Raising a 2-RDM bound without knowing the answer: 7 electrons in 6 orbitals of the radical anion of acrylic acid with its C2–H8 bond stretched to 1.55 Å

C₃H₄O₂⁻, the radical anion of acrylic acid (SMILES C=CC(=O)O, with its heavy atoms numbered from the left), with its C2–H8 bond stretched from 1.09 to 1.55 Å. Bond lengths in Å: C1–C2, C2–C3 1.39; C3–O4 1.26. We keep 7 electrons in 6 localized ROHF/6-31G orbitals of the doublet, and freeze the other 32. Filled in the mean field: 1 = σ(C2–H8), 2 = π(C3–O4), 3 = π(C1–C2–C3). Half filled: 4 = p(C1) − p(C3). Empty: 5 = π*(C2–C3), 6 = σ*(C2–H8).

H = Σ h_pq E_pq + ½ Σ (pq|rs)(E_pq E_rs − δ_qr E_ps), where E_pq = a_p†a_q + b_p†b_q, and a and b annihilate up and down electrons. Our bounds are for this finite model, defined by these rounded integrals, with h_pq = h_qp, (pq|rs) = (qp|rs) = (rs|pq) and all others zero. Repulsion integrals under 8 were replaced by their mean field. All energies are in millihartree.
h11 = −2159, h22 = −1976, h33 = −2050, h44 = −1593, h55 = −1679, h66 = −1806, h16 = −264, h23 = −80, h24 = −8, h25 = 40, h34 = 173, h35 = −151, h45 = −19
(11|11) = 542, (11|22) = 207, (11|33) = 335, (11|44) = 254, (11|55) = 299, (11|66) = 538, (22|22) = 617, (22|33) = 233, (22|44) = 242, (22|55) = 376, (22|66) = 210, (33|33) = 423, (33|44) = 350, (33|55) = 372, (33|66) = 371, (44|44) = 375, (44|55) = 313, (44|66) = 273, (55|55) = 454, (55|66) = 331, (66|66) = 581
(13|13) = 15, (15|15) = 11, (16|16) = 160, (23|23) = 13, (24|24) = 42, (25|25) = 73, (34|34) = 87, (35|35) = 74, (36|36) = 14, (45|45) = 75, (56|56) = 12
(11|16) = −8, (11|24) = −8, (11|25) = −22, (11|34) = −46, (11|35) = 73, (11|45) = −36, (22|16) = 22, (22|23) = 22, (22|24) = 95, (22|25) = 90, (22|34) = −58, (22|35) = −39, (22|45) = 104, (33|16) = 94, (33|23) = −8, (33|24) = −31, (33|25) = −40, (33|34) = −21, (33|35) = 58, (33|45) = −44, (44|16) = 54, (44|23) = −11, (44|24) = −29, (44|25) = −12, (44|34) = 48, (44|45) = −45, (55|16) = 80, (55|23) = 25, (55|25) = −43, (55|34) = −72, (55|45) = 46, (66|16) = 23, (66|23) = −9, (66|24) = −12, (66|25) = −28, (66|34) = −52, (66|35) = 90, (66|45) = −45
(13|14) = −8, (13|15) = 12, (13|36) = 13, (13|56) = 12, (15|36) = 11, (15|56) = 11, (16|25) = −14, (16|34) = −20, (16|35) = 37, (16|45) = −19, (23|25) = −14, (23|34) = −20, (23|35) = −17, (23|45) = 26, (24|25) = 48, (24|34) = −13, (24|45) = 20, (25|34) = 19, (34|35) = −20, (34|45) = −45, (35|45) = −44, (36|56) = 12

We want a good lower bound on the energy E of the lowest doublet, and will compare with a trial state only at the end. The variational 2-RDM (two-electron reduced density matrix) lower bound, or bootstrap, is a semidefinite program. Its unknowns are the one- and two-body moments (expectation values), and it minimizes ⟨H⟩ under conditions that the true state meets. The moments that it finds, the minimizer, need not be those of any state. They can be taken real, and averaged over spin rotations and the changes of orbitals' signs that leave H unchanged. For an open shell, averaging over rotations makes the program smaller but the bound weaker. We start with the sum rules ⟨N⟩ = 7, ⟨E_pq N⟩ = 7⟨E_pq⟩ and ⟨S²⟩ = ¾, and with ⟨O†O⟩ ≥ 0 for every O that removes two electrons (the P condition), adds two (Q) or moves one (G). At each step we try further conditions, going on to larger ones, up to a limit, if none gains much. We shortlist them by their results, and from that list keep the cheapest that gains at least nine tenths as much as the best.

For orbital 1, say, α1 = a1†a1, β1 = b1†b1, α1′ = 1 − α1, n1 = E11, m1 = 2 − n1, q1 = n1 − 1, S1 is its spin, and s1 projects on single occupation. Numbers are computed in floating point unless they are called proved. Proved bounds are rounded outwards. Unproved energies and gains can be off by 1 in their last digit, as we round them so that they add up. Working uses the printed numbers, an expectation value given without working uses the unrounded moments, and a 0 may be a small number rounded.

Step 1. P, Q and G give −7838.387. We show a few of the moments, rounded, in units of 10⁻⁴.
moment | meaning | minimizer
n6 | electrons in σ*(C2–H8) | 663
m1 | holes in σ(C2–H8) | 631
n5 | electrons in π*(C2–C3) | 589
m1n6 | holes in σ(C2–H8) times electrons in σ*(C2–H8) | 1215
m3n5 | holes in π(C1–C2–C3) times electrons in π*(C2–C3) | 792
m2n5 | holes in π(C3–O4) times electrons in π*(C2–C3) | 369
S3·S4 | spin correlation of π(C1–C2–C3) and orbital 4 | −125
S4·S6 | spin correlation of orbital 4 and σ*(C2–H8) | 125
S4·S5 | spin correlation of orbital 4 and π*(C2–C3) | −124
E61² | a pair from σ(C2–H8) to σ*(C2–H8) | −3253
E53² | a pair from π(C1–C2–C3) to π*(C2–C3) | −1840
E52² | a pair from π(C3–O4) to π*(C2–C3) | −1390

Erdahl's T1 condition is ⟨O†O + OO†⟩ ≥ 0 for any sum O of products of three annihilators. The three-body terms cancel. T2 is like T1, but for products of a creator followed by two annihilators. The negative eigenvalues of the whole T1 matrix, over spin orbitals, add up to −1930 in those units, with most weight on products of the orbitals 345 (17%), 146 (16%), 356 (11%) and 136 (7%). Those of T2 add up to −9518, led by 5†45 (7%), 5†35 (5%), 3†35 (5%) and 3†34 (4%).

To find the numbered tests, we scan thousands of simple inequalities at the minimizer, and pick a few that it breaks, favouring short ones with a large estimated gain.

(1) The spin of orbital 4 can couple to σ*(C2–H8) only while that holds one electron, and S4·S6 is −¾ in a singlet and ¼ in a triplet. So S4·S6 ≤ ¼ s6.
⟨¼ s6 − S4·S6⟩ = ¼(68) − 125 = −108, which is impossible.

(2) X = α4 + α5 − α2′ − α3′ takes integer values, so X(X − 1) ≥ 0.
⟨½X(X − 1)⟩ = ⟨α2′ + α3′ + α2′α3′ − α2′α4 − α2′α5 − α3′α4 − α3′α5 + α4α5⟩ = 114 + 214 + 37 − 93 − 99 − 162 − 198 + 102 = −85, which is impossible.

Braces limit O to some orbitals. Three sets in braces give the orbitals for each of O's three factors. Doublet or quartet limits O to that spin. We can ask that a few orbitals have a positive reduced density matrix, with only the electron numbers and spins that the other orbitals can complete. Its higher moments are new unknowns, shared with any other condition on those orbitals.
A condition's cost is its number of Lagrange multipliers: one for an equation or inequality, and r(r + 1)/2 for each spin block with r rows, which makes 2034 for P, Q and G. Its least eigenvalue is that of its matrix at the current minimizer, in the moments' units, with a row for each distinct product of operators. Its gain is the rise in the bound when we add it and solve again. A density matrix has a row for each allowed state. Higher moments are chosen to make the least eigenvalue as large as possible, even where kept conditions share them.
To search for good orbitals for a type of condition, we estimate the gains of many choices, solve with up to three of the most promising, and list the best. Other candidates may just take the orbitals of a numbered test. In all we solve with 12 conditions, and list 7.
condition | cost | least eigenvalue | gain
(2) alone | 1 | – | 1.417
density matrix of {4,6} | 15 | −54 | 0.216
density matrix of {4,5} | 15 | −16 | 0.520
(1) for every choice of orbitals | 30 | – | 0.641
quartet T2 on {3,4,5} | 45 | −124 | 1.636
quartet T2 on {2,3,5}†{3,5}{4,5} | 45 | −125 | 1.739
T1 on {1}{3,4,6}{3,4,6} | 51 | −153 | 1.059
We keep quartet T2 on {2,3,5}†{3,5}{4,5}, and the bound rises to −7836.648.

Step 2. From here on we mostly pick moments that have changed a lot, or that a test below depends on.
moment | meaning | last minimizer | minimizer
n6 | electrons in σ*(C2–H8) | 663 | 631
S3·S6 | spin correlation of π(C1–C2–C3) and σ*(C2–H8) | 33 | 44
S4·S5 | spin correlation of orbital 4 and π*(C2–C3) | −124 | −47
S4·S6 | spin correlation of orbital 4 and σ*(C2–H8) | 125 | 25
E52E43 | electrons from π(C3–O4) to π*(C2–C3) and from π(C1–C2–C3) to orbital 4 | −541 | −733

The negative eigenvalues of T1 add up to −1500, led by 136 (14%), 356 (13%), 146 (8%) and 345 (8%). Those of T2 add up to −7098, led by 6†16 (5%), 1†35 (4%), 5†45 (4%) and 5†16 (4%).

(3) The spin of π(C1–C2–C3) can couple to σ*(C2–H8) only while that holds one electron. So S3·S6 ≤ ¼ s6.
⟨¼ s6 − S3·S6⟩ = ¼(36) − 44 = −35, which is impossible.

(4) W = S5·S6 − 2 S3·S6 vanishes unless σ*(C2–H8) has an unpaired electron. If only orbital 5 has one too, W ≥ −¾, and if only 3 has, W ≥ −½. If both have, W is −¼ in the quartet and ¼ ± ½√7 in the doublets. So, rounding down, W ≥ −(9/8) s6.
⟨(9/8) s6 + S5·S6 − 2 S3·S6⟩ = (9/8)(36) + (−24) − 2(44) = −71.5, which is impossible.

(5) X = α1′ + β1′ + α5 − α6 − β6 takes integer values, so X(X − 1) ≥ 0.
⟨½X(X − 1)⟩ = ⟨α6 + β6 + α1′β1′ + α1′α5 + β1′α5 − α1′α6 − β1′α6 − α1′β6 − β1′β6 − α5α6 − α5β6 + α6β6⟩ = 316 + 316 + 278 + 40 + 45 − 307 − 288 − 288 − 307 − 59 − 75 + 297 = −32, which is impossible.

We solve with 17 conditions, and list 10.
condition | cost | least eigenvalue | gain
(3) alone | 1 | – | 0.063
(3) for every choice of orbitals | 30 | – | 0.129
quartet T2 on {3,4,5} | 45 | −0.63 | 0.000
(5) for every choice of orbitals | 60 | – | 0.111
density matrix of {3,4,5} | 104 | −7.6 | 0.986
density matrix of {3,5,6} | 104 | −4.5 | 0.104
density matrix of {1,5,6} | 104 | −1.4 | 0.266
quartet T2 on {3,4,5}†{2,4,5}{3,4,5} | 171 | −28 | 0.480
T1 on {2,3,4,5} | 220 | −79 | 2.550
quartet T2 on {2,3,4,5} | 300 | −50 | 0.811
The last addition has cut the gain of quartet T2 on {3,4,5} from 1.636 to 0.000. We keep T1 on {2,3,4,5}, and the bound rises to −7834.098.

Step 3.
moment | meaning | last minimizer | minimizer
m1 | holes in σ(C2–H8) | 618 | 610
S1·S4 | spin correlation of σ(C2–H8) and orbital 4 | 51 | −2
S1·S6 | spin correlation of σ(C2–H8) and σ*(C2–H8) | −28 | −29
S4·S6 | spin correlation of orbital 4 and σ*(C2–H8) | 25 | 62
E53 | an electron from π(C1–C2–C3) to π*(C2–C3) | −109 | −151

The negative eigenvalues of T1 add up to −863, led by 356 (17%), 146 (16%), 136 (15%) and 156 (10%). Those of T2 add up to −4771, led by 6†16 (7%), 1†16 (5%), 1†35 (4%) and 3†16 (4%).

(6) The spin of σ(C2–H8) can't pair fully with π(C1–C2–C3) and σ*(C2–H8) at once. They have spin j ≤ 1, and its product with a spin ½ is at least −(j + 1)/2. So S1·(S3 + S6) ≥ −s1.
⟨s1 + S1·S3 + S1·S6⟩ = 59 + (−54) + (−29) = −24, which is impossible.

T2′ extends T2 by letting each of its two squares add its own single annihilators, on any of the same orbitals, to O.
We solve with 24 conditions, and list 11.
condition | cost | least eigenvalue | gain
quartet T2 on {1,3,4} | 45 | −19 | 0.053
(6) for every choice of orbitals | 60 | – | 0.043
density matrix of {1,3,6} | 104 | −5.4 | 0.470
density matrix of {3,4,5} | 104 | −1.2 | 0.094
T1 on {1,3,5,6} | 220 | −43 | 0.480
density matrices of all pairs | 225 | −26 | 0.095
density matrices of {1,3,5}, {1,3,6} and {3,5,6} | 312 | −5.4 | 0.488
T1 on {4,6}{1,3,5}{1,3,5,6} | 423 | −64 | 0.748
density matrix of {1,3,5,6} | 846 | −1.9 | 1.619
T1 on {1,3,4,5,6} | 875 | −71 | 1.234
T2′ on {1,3,4,5}†{1,6}{3,5,6} | 1695 | −84 | 1.195
We keep the density matrix of {1,3,5,6}, and the bound rises to −7832.479.

Step 4.
moment | meaning | last minimizer | minimizer
m1m3 | holes in σ(C2–H8) times holes in π(C1–C2–C3) | 336 | 94
m1q4 | holes in σ(C2–H8) times excess electrons in orbital 4 | 160 | 9
m3n6 | holes in π(C1–C2–C3) times electrons in σ*(C2–H8) | 344 | 110
S1·S4 | spin correlation of σ(C2–H8) and orbital 4 | −2 | 21
E42E52 | electrons from π(C3–O4) to orbital 4 and from π(C3–O4) to π*(C2–C3) | −387 | −399

The negative eigenvalues of T1 add up to −283, led by 146 (37%), 136 (18%), 356 (10%) and 166 (5%). Those of T2 add up to −1863, led by 4†35 (6%), 5†45 (6%), 4†16 (5%) and 1†13 (5%).

(7) This tests the amplitude for moving an electron from π(C1–C2–C3) to orbital 4 with the T2 operators u = a4†a1a6, v = b3†b1a6, w = b4†a1b6 and x = b4†b1a6, writing (u,v) for ⟨u†v + vu†⟩.
(u,u) = ⟨α1α4′α6 + α1′α4α6′⟩ = ⟨α6 + α1′α4 − α1′α6 − α4α6⟩ = 307 + 147 − 293 − 165 = −4, which is already impossible
(v,v) = ⟨β1β3′α6 + β1′β3α6′⟩ = ⟨β1′ − β1′β3′ − β1′α6 + β3′α6⟩ = 304 − 12 − 273 + 30 = 49
(w,w) = ⟨α1β4′β6 + α1′β4β6′⟩ = ⟨β6 + α1′β4 − α1′β6 − β4β6⟩ = 307 + 161 − 273 − 165 = 30
(x,x) = ⟨β1β4′α6 + β1′β4α6′⟩ = ⟨α6 + β1′β4 − β1′α6 − β4α6⟩ = 307 + 147 − 273 − 138 = 43
(u,v) = ⟨a4†b1†b3a1⟩ = 31
(u,w) = ⟨a4†b6†b4a6⟩ = −27
(u,x) = ⟨a1†b4†b1a4⟩ = −14
(v,w) = 0
(v,x) = ⟨b4†b3β1′ − b4†b3α6⟩ = 36 − 26 = 10
(w,x) = ⟨−a1†b6†b1a6⟩ = −20
For O = 2u − v + w + x, (O,O) = 4(−4) + 49 + 30 + 43 − 4(31) + 4(−27) + 4(−14) − 2(0) − 2(10) + 2(−20) = −242, which is impossible.

We solve with 11 conditions, and list 7.
condition | cost | least eigenvalue | gain
(7) with any coefficients | 10 | −37 | 0.135
quartet T2 on {2,3,4,5} | 300 | −15 | 0.345
T1 on {1,3,4,5,6} | 875 | −65 | 0.410
quartet T2 on {2,3,4,5,6}†{1,3,4,5}{2,3,4,5} | 1275 | −16 | 0.435
all of T1 | 2695 | −66 | 0.726
quartet T2 on {2,3,4,5,6}†{1,3,4,5,6}{2,3,4,5,6} | 2850 | −18 | 0.617
T2′ on {2,3,4,5} | 2928 | −44 | 0.997
We keep T2′ on {2,3,4,5}, and the bound rises to −7831.482.

Step 5.
moment | meaning | last minimizer | minimizer
m1 | holes in σ(C2–H8) | 608 | 603
m1q4 | holes in σ(C2–H8) times excess electrons in orbital 4 | 9 | −5
q4n5 | excess electrons in orbital 4 times electrons in π*(C2–C3) | −17 | −57
S4·S6 | spin correlation of orbital 4 and σ*(C2–H8) | 41 | 27
E54 | an electron from orbital 4 to π*(C2–C3) | 769 | 737

The negative eigenvalues of T1 add up to −206, led by 146 (43%), 136 (28%), 356 (12%) and 166 (4%). Those of T2 add up to −1123, led by 1†13 (9%), 1†14 (9%), 4†16 (8%) and 1†16 (6%).

(8) This tests the amplitude for moving an electron from π(C1–C2–C3) to orbital 4 with the T2 operators u = a4†a1a6 and v = b3†b1a6.
(u,u) = ⟨α1α4′α6 + α1′α4α6′⟩ = ⟨α6 + α1′α4 − α1′α6 − α4α6⟩ = 304 + 142 − 293 − 158 = −5, which is already impossible
(v,v) = ⟨β1β3′α6 + β1′β3α6′⟩ = ⟨β1′ − β1′β3′ − β1′α6 + β3′α6⟩ = 302 − 12 − 273 + 27 = 44
(u,v) = ⟨a4†b1†b3a1⟩ = 32
For O = 2u − v, (O,O) = 4(−5) + 44 − 4(32) = −104, which is impossible.

condition | cost | least eigenvalue | gain
density matrix of {1,3,4,6} | 846 | −1.6 | 0.262
density matrices of {1,3,4,5} and {1,3,4,6} | 1692 | −1.6 | 0.571
T2 on {1,3,4,6} | 2380 | −61 | 0.161
all of T1 | 2695 | −54 | 0.415
quartet T2 | 4095 | −28 | 0.210
We keep the density matrices of {1,3,4,5} and {1,3,4,6}, and the bound rises to −7830.911.

We stop here, as the conditions' gains have become small next to their total so far.

How much is still missing? The bound has risen by 7.476, while the sum of T2's negative eigenvalues, in units of 10⁻⁴, has gone from −9518 to −742. But that sum can't see what T2 itself misses, so a small one doesn't mean a small gap. To know, we need an upper bound.
A configuration lists the number of electrons in each orbital. The upper bound comes from a trial state, here the lowest doublet eigenvector, at −7829.659. Its main configurations, with their weights rounded down, are 222100 93.1%, 022102 2.4%, 221110 1.3%, 220120 0.66%, 222010 0.43%, 202120 0.33%. So the gap was 8.728 and is now 1.252, with 86% of it closed.

These five additions cost 5731. Leaving out each addition in turn would lose 0.000, 0.031, 0.850, 0.449 and 0.571. So quartet T2 on {2,3,5}†{3,5}{4,5} could now be dropped. For comparison, P, Q and G would leave 2.652 with all of T1 at a cost of 2695, or 0.321 with all of T2′ at a cost of 30201.

For the member of the multiplet with Sz = S, which S₊ annihilates, instead of the average over rotations, P, Q and G alone would cost 5772 and leave an energy gap of 3.482.

For the conditions that we kept, the Lagrange multipliers write H as a constant plus terms with nonnegative expectation values (a sum-of-squares certificate, too long to print). Rounding them and the trial state, checking in exact arithmetic and rounding the result outwards proves −7830.912 ≤ E ≤ −7829.658.
Evaluating the certificate in the trial state shows where the remaining gap is, rounded so as to add up: 0.001 in P, 0.123 in Q, 0.657 in G, 0.038 in T1 on {2,3,4,5}, 0.069 in the density matrix of {1,3,5,6}, 0.225 in T2′ on {2,3,4,5} and 0.139 in the density matrices of {1,3,4,5} and {1,3,4,6}. The other condition has under 0.001.